Bound states of a network with three attractive vertices and four leads

The wires are AB, AF, BD, CG, DG, EH of length 1; BC, CE, EF of length 2; AH, DE of length 3. Half-infinite leads start at D (two of them), F and H. A continuous ψ has the energy ∫ψ′² + Σαψ(vertex)², with α = −2 at B, C and E; α = 0 at A, D, F and H; α = 2 at G. Count the levels λ = −κ² below the continuum, and bound them.

Bounds on λ and κ are rounded outwards (lower ones down, upper ones up), and for the supersolution κ coth κℓ is rounded down and κ/sinh κℓ up. Percentages and factors come from the printed bounds, and are rounded up.

For given vertex values, named after the vertices, the least energy is approached with ψ linear on the wires and nearly constant on the leads:

7A²/3 + B²/2 + 7D²/3 + E²/3 + 3F²/2 + 4G² + 4H²/3 − 2AB − 2AF − 2AH/3 − BC − 2BD − CE − 2CG − 2DE/3 − 2DG − EF − 2EH
= (3/2)(F − 2A/3 − E/3)² + 4(G − C/4 − D/4)² + (4/3)(H − A/4 − 3E/4)² + (19/12)(A − 12B/19 − 7E/19)² − (5/38)(B + 19C/5 + 38D/5 + 14E/5)² + (33/20)(C + 71D/33 + 6E/11)² + (45/22)(D + 7E/27)² − (32/81)E².

With two negative squares, there are exactly two negative levels.

Cutting every wire at its midpoint lowers all levels, and forcing ψ = 0 at a vertex's neighbours raises the lowest. Either way, each attractive vertex is left at the centre of a star, whose κ solves one equation.

vertex | cut star | pinned star
B | κ[2 tanh(κ/2) + tanh(κ)] = 2, κ ≤ 1.107 | unbound: Σ1/ℓ = 5/2 ≥ 2
C | κ[tanh(κ/2) + 2 tanh(κ)] = 2, κ ≤ 1.005 | unbound: Σ1/ℓ = 2 ≥ 2
E | κ[tanh(κ/2) + 2 tanh(κ) + tanh(3κ/2)] = 2, κ ≤ 0.792 | unbound: Σ1/ℓ = 7/3 ≥ 2

So λ₁ ≥ −1.23. No pinned star binds, though the network does.

For given vertex values, the least energy plus κ²∫ψ² is a quadratic form. Its matrix Q has the diagonal α + κ×(leads) + Σκ coth κℓ and the off-diagonals −κ/sinh κℓ. At κ = 0.7, (κ coth κℓ, κ/sinh κℓ) is (1.158, 0.923) for ℓ = 1; (0.790, 0.368) for ℓ = 2; (0.721, 0.175) for ℓ = 3. Rounded down and applied to (16, 41, 50, 13, 23, 9, 14, 10), Q gives

A: 3.037×16 − 0.923×(41 + 9) − 0.175×10 = 0.692
B: 1.106×41 − 0.923×(16 + 13) − 0.368×50 = 0.179
C: 0.738×50 − 0.368×(41 + 23) − 0.923×14 = 0.426
D: 4.437×13 − 0.923×(41 + 14) − 0.175×23 = 2.891
E: 1.459×23 − 0.368×(50 + 9) − 0.175×13 − 0.923×10 = 0.34
F: 2.648×9 − 0.923×16 − 0.368×23 = 0.6
G: 4.316×14 − 0.923×(50 + 13) = 2.275
H: 2.579×10 − 0.175×16 − 0.923×23 = 1.761

Such a positive vector with no negative row (a supersolution) makes Q positive semidefinite, so λ₁ ≥ −0.49. In general Q has one negative pivot for each level below −κ². Take the pivots from A to H.

At κ = 0.69 they are 3.02, 0.808, 0.550, 3.01, 1.11, 1.91, 0.788, 0.088, and at 0.689 the negative one is H's −0.067, so −0.4761 ≤ λ₁ ≤ −0.4747.
At κ = 0.246 they are 2.43, 0.177, −1.21, 3.38, 0.509, 1.45, 3.89, 0.0054, and at 0.245 the negative ones are C's −1.2 and H's −0.0026, so −0.06052 ≤ λ₂ ≤ −0.06002.

Against those upper bounds, κ² of the deepest cut stars overstates the binding energies by at most a factor of 2.6 and a factor of 17, and the supersolution, with κ set just above the numerical ground state's, overstates the first by at most 3.3%.

With R the inverse of the zero-energy form's matrix, changing one α by −1/Rᵥᵥ makes that form singular, and a level passes through zero.

vertex | α | Rᵥᵥ | the count becomes
A | 0 | 171/160 | 3 for α < −160/171 ≈ −0.936
B | −2 | −101/160 | 1 for α ≥ −42/101 ≈ −0.416
C | −2 | 459/160 | 3 for α < about −2.35
D | 0 | 51/160 | 3 for α < −160/51 ≈ −3.14
E | −2 | −81/32 | 1 for α ≥ −130/81 ≈ −1.60
F | 0 | 171/160 | 3 for α < −160/171 ≈ −0.936
G | 2 | 51/160 | 3 for α < −58/51 ≈ −1.14
H | 0 | −69/160 | 1 for α ≥ 160/69 ≈ 2.32